Driven two-mode Jaynes–Cummings model: lowest level of a sector

A doublet (σz = ±1, σ₊ = σ₋† = |↑⟩⟨↓|) couples to untruncated oscillators a and b. In units of a's quantum,
H = a†a + b†b + 1.5σz + 0.1(abσ₊ + a†b†σ₋) + 1.5(σ₊ + σ₋).
Enclose the lowest energy E among the states that H connects to |0,0,↓⟩ (no quanta in a, none in b).

Bounds are rounded outwards (lower ones down, upper ones up). Gaps, misses and percentage errors come from the printed numbers.

abσ₊ annihilates |0,0,↓⟩, and σ₊ and a†b†σ₋ alternately generate |0,0,↓⟩, |0,0,↑⟩, |1,1,↓⟩, |1,1,↑⟩, |2,2,↓⟩, …. In this chain d(n) = ⟨n|H|n⟩ and β(n) = ⟨n−1|H|n⟩², counting sites from 0.
|j,j,↓⟩: d(2j) = j + j − 1.5 = 2j − 1.5, β(2j) = 0.01j².
|j,j,↑⟩: d(2j+1) = j + j + 1.5 = 2j + 1.5, β(2j+1) = 2.25.
Thus d = −1.5, 1.5, 0.5, 3.5, 2.5, 5.5, 4.5, 7.5, … and β = 0, 2.25, 0.01, 2.25, 0.04, 2.25, 0.09, 2.25, ….

For any weight q > 0, a link can lower the energy by at most qψ(n)² + (β/q)ψ(n−1)², by a completed square. So H ≥ diag R, with R(n) = d(n) − q(n) − β(n+1)/q(n+1) and q(0) = 0. The weights q(2j) = j and q(2j+1) = 3 give
R(2j) = 2j − 1.5 − j − 0.75 = j − 2.25,
R(2j+1) = 2j + 1.5 − 3 − 0.01(j+1) = 1.99j − 1.51.
So R = −2.25, −1.51, −1.25, 0.48, −0.25, … and E ≥ R(0) = −2.25.

Now keep sites 0 to 3 exact. For the tail, q(2j) = 1.6j and q(2j+1) = 5 give
R(2j) = 2j − 1.5 − 1.6j − 0.45 = 0.4j − 1.95,
R(2j+1) = 2j + 1.5 − 5 − 0.00625(j+1) = 1.99375j − 3.50625.
Beyond site 3, R(n) ≥ R(4) = −1.15 ≥ x = −2.123, so there the pivots of H − x, eliminated inwards by p(n) = d(n) − x − β(n+1)/p(n+1), are at least q(n). From q(4) = 3.2, rounding down:
p(3): 5.623 − 0.04/3.2 → 5.61
p(2): 2.623 − 2.25/5.61 → 2.221
p(1): 3.623 − 0.01/2.221 → 3.618
p(0): 0.623 − 2.25/3.618 → 0.001
All are positive, so E ≥ −2.123. The state ψ = (10, −4) has Σψ² = 116 and Σdψ² = −150 + 24 = −126, and the links subtract 2(40√2.25) ≥ 120, so ⟨H⟩ ≤ (−126 − 120)/116 ≤ −2.12.

The coupling lowers the level by S = d(0) − E ≈ 0.622. Each row is a separate certificate, whose pivots keep more digits than the worked ones.
last site kept | lower (pivots) | upper (chain cut there) | gap/S | time
1 | −2.12224 | −2.12132 | 0.0015 | 3 ms
2 | −2.12200 | −2.12187 | 2.1e-4 | 2 ms
3 | −2.12198036 | −2.12198008 | 4.5e-7 | 3 ms
4 | −2.121980290 | −2.121980269 | 3.4e-8 | 3 ms

The bound −2.25 misses by 21% of S, of which 85% is ⟨R⟩ − R(0) and 15% the dropped squares. Uncertified, ⟨a†a⟩ ≈ 3.19e-4, ⟨b†b⟩ ≈ 3.19e-4 and ⟨σz⟩ ≈ −0.707.

Second-order perturbation theory about site 0 gives −1.5 − 2.25/3 ≈ −2.2500, which is too low by 21% of S. Fourth order adds (2.25/3²)(2.25/3 − 0.01/2) ≈ 0.1863, and the sum, −2.0637, is too high by 9.4% of S.

With the couplings scaled by λ, new round weights, and the miss and S taken from each row's upper bound:
λ | bound from the least R | E | its miss/S
0.25 | −1.5563 | [−1.5462, −1.5461] | 22%
0.5 | −1.6875 | [−1.6772, −1.6771] | 5.9%
1.5 | −3.012 | [−2.707, −2.706] | 25%
2 | −3.520 | [−3.359, −3.358] | 8.7%
3 | −4.7950 | [−4.7546, −4.7545] | 1.2%